Proving the ground-state spin of an octahedral d⁵ complex as the hopping varies

The cluster has seven orbitals and nine electrons, with model parameters in eV:
- ion A: orbitals xz, yz, xy, z² and x²−y² at ε = −20.6, with z² and x²−y² raised by 1.5; U = 6, J = 0.8
- ligand L: orbitals z² and x²−y² at ε = 0; no interaction
Each atom has Σ εᵢnᵢ + U Σ nᵢ↑nᵢ↓, plus Kanamori's (U − 5J/2)nᵢnⱼ − 2J Sᵢ·Sⱼ + J(c†ᵢ↑c†ᵢ↓cⱼ↓cⱼ↑ + h.c.) for each pair of its orbitals. The hopping −t Σσ (c†ᵢσ cⱼσ + h.c.) has t = 2.55 for A(z²)–L(z²) and A(x²−y²)–L(x²−y²). Ligand orbitals are named after the d orbitals whose symmetry they share.

Let H(λ) be this Hamiltonian with every hopping multiplied by λ. E(S) is the finite model's lowest energy with nine electrons and total spin S. Which spin is lowest at each point of 0.8 ≤ λ ≤ 1.6?

Lower bounds are rounded down, intervals where the spin is proved are rounded inwards, and those that contain a crossing outwards. Percentages come from the printed intervals.

Values on a grid prove nothing in between, but each E is a minimum of functions linear in λ, and so is concave. It therefore lies above the chord through any two lower bounds, between their points, and below the straight line ⟨H(λ)⟩ of any one trial state, whose slope is that state's hopping energy per unit λ. The lower bounds below come from verified Cholesky factorizations (the numbers of multiplets are 490 for S = 1/2 and 21 for S = 5/2; 0.2 s in all), and the lines from the lowest state at each point, rounded upwards.

λ | E(1/2) ≥ | line above E(1/2) | E(5/2) ≥ | line above E(5/2) | other spins ≥
0.8 | −64.2515 | −58.1198 − 7.6645λ | −65.5298 | −62.9071 − 3.2783λ | −64.4783
1.0903 | −66.5595 | −57.6165 − 8.2022λ | −66.5597 | −62.4395 − 3.7788λ | −66.1812
1.1 | −66.6391 | −57.6003 − 8.217λ | −66.5964 | −62.4251 − 3.792λ | −66.2404
1.6 | −70.9061 | −56.8274 − 8.799λ | −68.6274 | −61.7827 − 4.2778λ | −69.4332

The lines above E(1/2) from λ = 1.1 and 1.6 meet at λ ≈ 1.328007, at a height of −68.5125. The nearest rival chord, under the other spins, is at −67.6964 there and clears both ends too, so S = 1/2 on that whole interval. Between λ = 0.8 and 1.0903, the chord under E(1/2) minus the line −62.9071 − 3.2783λ above E(5/2) goes from 1.27824 to −0.07806951, which gives S = 5/2 from 0.8 up to 1.073. Between λ = 1.6 and 1.1, the chord under E(5/2) minus the line −56.8274 − 8.799λ above E(1/2) goes from 2.2784 to −0.0901, which gives S = 1/2 from 1.6 down to 1.120. The points were chosen one at a time, each near the middle of a long stretch that was still open. Using every interval's chords and the lines from its two ends, they decide this much:

point added | proved | share of the range left open
0.8 and 1.6 | S = 5/2 on (0.8, 1.053); S = 1/2 on (1.138, 1.6) | 11%
1.1 | S = 5/2 on (0.8, 1.0897); S = 1/2 on (1.0909, 1.6) | 0.15%
1.0903 | S = 5/2 on (0.8, 1.0903); S = 1/2 on (1.09038, 1.6) | 0.010%

The sextet and the doublet cross somewhere in 1.09030 ≤ λ ≤ 1.09038. At λ = 1.0903 their lines' slopes are −3.7788 and −8.2022, so raising λ favours the doublet.